A local average in the repulsive lattice gas on the rutile net

The infinite rutile net has sites A to F in each cell (x,y,z). The bonds are A–B(1,0,0), A–C(0,−1,0), A–D, A–D(0,0,−1), A–E, A–E(0,0,−1), B–F, B–F(0,0,−1), C–F, C–F(0,0,−1), D–F(1,−1,0), E–F and their translates, where a bare letter means cell 0. Each site holds n = 0 or 1 particles. The Boltzmann weight has a factor (1/6)^(nᵢnⱼ) for each bond and (1/2)^nᵢ for each site. Bound ⟨nᵢ⟩ on site A, averaged over the lattice's symmetries, in any periodic Gibbs state.

Bounds are rounded outwards (lower ones down, upper ones up), and the gaps between them come from the printed numbers.

Averaging over lattice symmetries keeps a state Gibbs. In a Gibbs state any finite set of free sites has Boltzmann probabilities given its boundary (the Dobrushin–Lanford–Ruelle equations), but the boundary's distribution is unknown. So any quantity's average lies between its least and greatest conditional mean, and terms that average to zero by symmetry may be added to it first. The tables give these conditional means, with one boundary state for each distinct row of means, and in each ⟨X⟩ is the wanted average.

Let site 0 = A be free, with the boundary 1 = B(1,0,0), 2 = C(0,−1,0), 3 = D, 4 = D(0,0,−1), 5 = E, 6 = E(0,0,−1). Take X = n₀.
boundary | odds 0:1 | X
000000 | 2:1 | 1/3
000001 | 12:1 | 1/13
000011 | 72:1 | 1/73
000111 | 432:1 | 1/433
001111 | 2592:1 | 1/2593
011111 | 15552:1 | 1/15553
111111 | 93312:1 | 1/93313
X is least at 111111, so ⟨X⟩ ≥ 1/93313. X is greatest at 000000, so ⟨X⟩ ≤ 1/3.

Let sites 0 = D(0,0,−1) and 1 = A be free, with the boundary 2 = A(0,0,−1), 3 = F(1,−1,−1), 4 = B(1,0,0), 5 = C(0,−1,0), 6 = D, 7 = E, 8 = E(0,0,−1). Take X = n₁, Y = (n₂ + n₃)/2, V = n₀ and W = (n₄ + n₅ + n₆ + n₇ + n₈)/5. By symmetry ⟨X⟩ = ⟨Y⟩ and ⟨V⟩ = ⟨W⟩.
boundary | odds 00:01:10:11 | X | Y | V | W | X + (1/11)(X − Y) − (3/11)(V − W) | X + (2/7)(X − Y) − (4/11)(V − W)
0000000 | 24:12:12:1 | 13/49 | 0 | 13/49 | 0 | 0.217 | 0.245
0000001 | 144:12:72:1 | 13/229 | 0 | 73/229 | 1/5 | 0.030 | 0.030
0000011 | 864:12:432:1 | 13/1309 | 0 | 0.331 | 2/5 | 0.030 | 0.038
0000111 | 5184:12:2592:1 | 13/7789 | 0 | 0.333 | 3/5 | 0.075 | 0.099
0001111 | 31104:12:15552:1 | 0.0003 | 0 | 0.333 | 4/5 | 0.128 | 0.170
0011111 | 186624:12:93312:1 | 0.00005 | 0 | 0.33332 | 1 | 0.182 | 0.242
0100000 | 144:72:12:1 | 73/229 | 1/2 | 13/229 | 0 | 0.287 | 0.2464
0100001 | 864:72:72:1 | 73/1009 | 1/2 | 73/1009 | 1/5 | 0.068 | −0.003
0100011 | 5184:72:432:1 | 73/5689 | 1/2 | 0.076 | 2/5 | 0.057 | −0.009
0100111 | 31104:72:2592:1 | 0.0022 | 1/2 | 0.0768 | 3/5 | 0.100 | 0.050
0101111 | 186624:72:15552:1 | 0.0004 | 1/2 | 0.077 | 4/5 | 0.152 | 0.121
0111111 | 1119744:72:93312:1 | 6×10⁻⁵ | 1/2 | 0.077 | 1 | 0.206 | 0.193
1100000 | 864:432:12:1 | 0.331 | 1 | 13/1309 | 0 | 0.267 | 0.136
1100001 | 5184:432:72:1 | 0.076 | 1 | 73/5689 | 1/5 | 0.043 | −0.120
1100011 | 31104:432:432:1 | 0.01354 | 1 | 0.01354 | 2/5 | 0.02926 | −0.128
1100111 | 186624:432:2592:1 | 0.002 | 1 | 0.014 | 3/5 | 0.071 | −0.070
1101111 | 1119744:432:15552:1 | 0.0004 | 1 | 0.014 | 4/5 | 0.124 | 0.001
1111111 | 6718464:432:93312:1 | 6×10⁻⁵ | 1 | 0.014 | 1 | 0.178 | 0.073
X + (1/11)(X − Y) − (3/11)(V − W) is least at 1100011, so ⟨X⟩ ≥ 0.0292. X + (2/7)(X − Y) − (4/11)(V − W) is greatest at 0100000, so ⟨X⟩ ≤ 0.2464.

Using every such identity gives a linear program for the boundary states' probabilities. Each row below adds one set of free sites, which replaces any that it contains. Gaps are relative to |⟨nᵢ⟩|, which is 0.0930 at the last row's midpoint.
region added | unknowns | ⟨nᵢ⟩ ≥ | ⟨nᵢ⟩ ≤ | gap | time
each single site | 27 | 0.052 | 0.241 | 203% | 0.01 s
A, B(1,0,0) | 48 | 0.071 | 0.157 | 92% | <0.01 s
D(0,0,−1), A | 144 | 0.073 | 0.104 | 33% | 0.04 s
D(0,0,−1), E(0,0,−1), A | 108 | 0.075 | 0.102 | 29% | 0.03 s
C(0,−1,0), A, B(1,0,0) | 118 | 0.075 | 0.102 | 29% | 0.03 s
D(0,0,−1), E(0,0,−1), A, B(1,0,0) | 218 | 0.082 | 0.101 | 20% | 0.08 s
D(0,0,−1), E(0,0,−1), A, D, E | 290 | 0.085 | 0.101 | 17% | 0.1 s
D(0,0,−1), E(0,0,−1), A, D, E, B(1,0,0) | 234 | 0.085 | 0.101 | 17% | 0.2 s
D(0,0,−1), E(0,0,−1), C(0,−1,0), A, D, E, B(1,0,0) | 216 | 0.085 | 0.101 | 17% | 0.4 s

In row 7, the range is [0.003, 0.324] from one region and its own symmetries alone, [0.064, 0.134] with identities between single sites and [0.084, 0.101] with those between pairs. With the weight (1/6)^(nᵢnⱼ) changed to w^(nᵢnⱼ), row 7 gives [0.064, 0.087] at w = 1/20, [0.072, 0.092] at w = 1/10, [0.102, 0.113] at w = 1/4 and [0.136, 0.142] at w = 2/5.